Consistent marginals for a spin-½ chain with XXZ, ZXX and ZZ terms

Each site n ∈ ℤ has a spin ½, with Pauli matrices Xₙ, Yₙ, Zₙ, and

H = Σₙ [XₙXₙ₊₁Zₙ₊₂ + ZₙXₙ₊₁Xₙ₊₂ − 0.75 ZₙZₙ₊₁].

Bound the ground-state energy per site, e, by requiring a cluster's density matrix to look translation invariant.

Gaps and percentages come from the printed, rounded numbers, unless stated otherwise.

On sites 1…5, sharing each term equally among its copies gives

K = (1/3) (X₁X₂Z₃ + X₂X₃Z₄ + X₃X₄Z₅ + Z₁X₂X₃ + Z₂X₃X₄ + Z₃X₄X₅) − (3/16) (Z₁Z₂ + Z₂Z₃ + Z₃Z₄ + Z₄Z₅),

whose translates add up to H. The sectors of K begin at −1.582 for even parity of the number of steps down from all spins up and −1.582 for odd. So e ≥ −1.582 (bounds are verified and rounded outwards). Averaged over translations, the true state has the same reduced density matrix (marginal) on sites 1…4 and on 2…5, and minimizing ⟨K⟩ under that condition raises the bound to −1.453. To see what matters, each row below requires one more operator to have the same mean on all its copies in the cluster. Each was picked for its gain and simplicity, from up to 13 tried at that step.

operator | copies' means in the previous optimal density matrix | e ≥ | part of the full gain so far | lost if only this row is dropped (from unrounded values)
XₙXₙ₊₂ | 0.08, 0.31, 0.08 | −1.564 | 14% | 0.6%
ZₙZₙ₊₂ | 0.37, 0.26, 0.37 | −1.545 | 29% | 28%
YₙYₙ₊₁Zₙ₊₃ | 0.34, 0.58 | −1.533 | 38% | 23%
ZₙYₙ₊₂Yₙ₊₃ | 0.63, 0.27 | −1.503 | 61% | 25%
XₙXₙ₊₁Zₙ₊₂ | −0.57, −0.57, −0.41 | −1.497 | 66% | 3%
ZₙYₙ₊₁Yₙ₊₂ | 0.29, 0.57, 0.45 | −1.487 | 74% | 17%
YₙYₙ₊₁Zₙ₊₂ | 0.43, 0.53, 0.33 | −1.472 | 85% | 11%

The multipliers of these conditions add terms that cancel between translates. Rounded, they give the certificate

K′ = 0.255 X₁X₂Z₃ + 0.41 X₂X₃Z₄ + 0.335 X₃X₄Z₅ + 0.335 Z₁X₂X₃ + 0.33 Z₂X₃X₄ + 0.335 Z₃X₄X₅ − 0.19 Z₁Z₂ − 0.185 Z₂Z₃ − 0.185 Z₃Z₄ − 0.19 Z₄Z₅ + 0.02 X₁X₃ + 0.015 X₂X₄ − 0.035 X₃X₅ + 0.135 Z₁Z₃ − 0.25 Z₂Z₄ + 0.115 Z₃Z₅ − 0.195 Y₁Y₂Z₄ + 0.195 Y₂Y₃Z₅ + 0.225 Z₁Y₃Y₄ − 0.225 Z₂Y₄Y₅ − 0.14 Z₁Y₂Y₃ + 0.055 Z₂Y₃Y₄ + 0.085 Z₃Y₄Y₅ − 0.015 Y₁Y₂Z₃ + 0.15 Y₂Y₃Z₄ − 0.135 Y₃Y₄Z₅.

The sectors of K′ begin at −1.4761 for even parity and −1.4761 for odd. So e ≥ −1.477. The last row's −1.472 uses the multipliers before rounding, and the full −1.453 uses all the conditions, in separate certificates.

Matrix-product states of bond dimension χ give e ≤ −1.358 (χ = 2), −1.412 (χ = 4) and −1.414 (χ = 8 to 32). The best product state found has −1.082, so the correlation energy is about 0.332. The table's three lower bounds impose no condition, equal means for the terms of H, and equal marginals. The gap from the third to −1.414 is given relative to the correlation energy.

cluster | states | no condition | terms of H | marginals | gap | time
1, 2, 3 | 8 | −2.13601 | −2.13601 | −2.13601 | 217% | 0.4 s
1…4 | 16 | −1.851 | −1.839 | −1.839 | 128% | 0.02 s
1…5 | 32 | −1.582 | −1.555 | −1.453 | 12% | 0.03 s
1…6 | 64 | −1.538 | −1.473 | −1.445 | 9.3% | 0.06 s
1…7 | 128 | −1.523 | −1.463 | −1.44301 | 8.7% | 0.5 s

Hence −1.44301 ≤ e ≤ −1.414. The lower bound comes from the marginals on sites 1…7, by a separate certificate that is not printed. On sites 1…7, operators outside H close 41% of the gap left at −1.463.

uncertified mean (a selection) | optimum on 5 spins | on 7 | trial state
XₙXₙ₊₁Zₙ₊₂ | −0.481 | −0.468 | −0.449
ZₙXₙ₊₁Xₙ₊₂ | −0.481 | −0.468 | −0.449
ZₙZₙ₊₁ | 0.655 | 0.676 | 0.688
XₙXₙ₊₂ | 0.155 | 0.162 | 0.120
ZₙZₙ₊₂ | 0.361 | 0.377 | 0.417
YₙYₙ₊₁Zₙ₊₃ | 0.358 | 0.392 | 0.353
ZₙYₙ₊₂Yₙ₊₃ | 0.358 | 0.392 | 0.353
ZₙYₙ₊₁Yₙ₊₂ | 0.468 | 0.468 | 0.436

The optimum has entropy 1.77 bits on sites 1…5 but 1.89 on 1…4, a drop that no translation-invariant state can have. On 1…7 the drop is 0.64 bits.

With coefficient g on O = ZₙZₙ₊₁, equal marginals within sites 1…6 and freshly optimized trial states with χ ≤ 16 give:

g | e ≥ | e ≤ | product state | gap | ⟨O⟩ at the optimum | in the trial state
−0.375 | −1.236 | −1.175 | −0.909 | 23% | 0.425 | 0.577
−0.75 | −1.445 | −1.414 | −1.082 | 9.3% | 0.671 | 0.688
−1.125 | −1.711 | −1.686 | −1.296 | 6.4% | 0.744 | 0.761
−1.5 | −2.001 | −1.982 | −1.559 | 4.5% | 0.799 | 0.814
−2.25 | −2.6303 | −2.6205 | −2.2500 | 2.6% | 0.874 | 0.881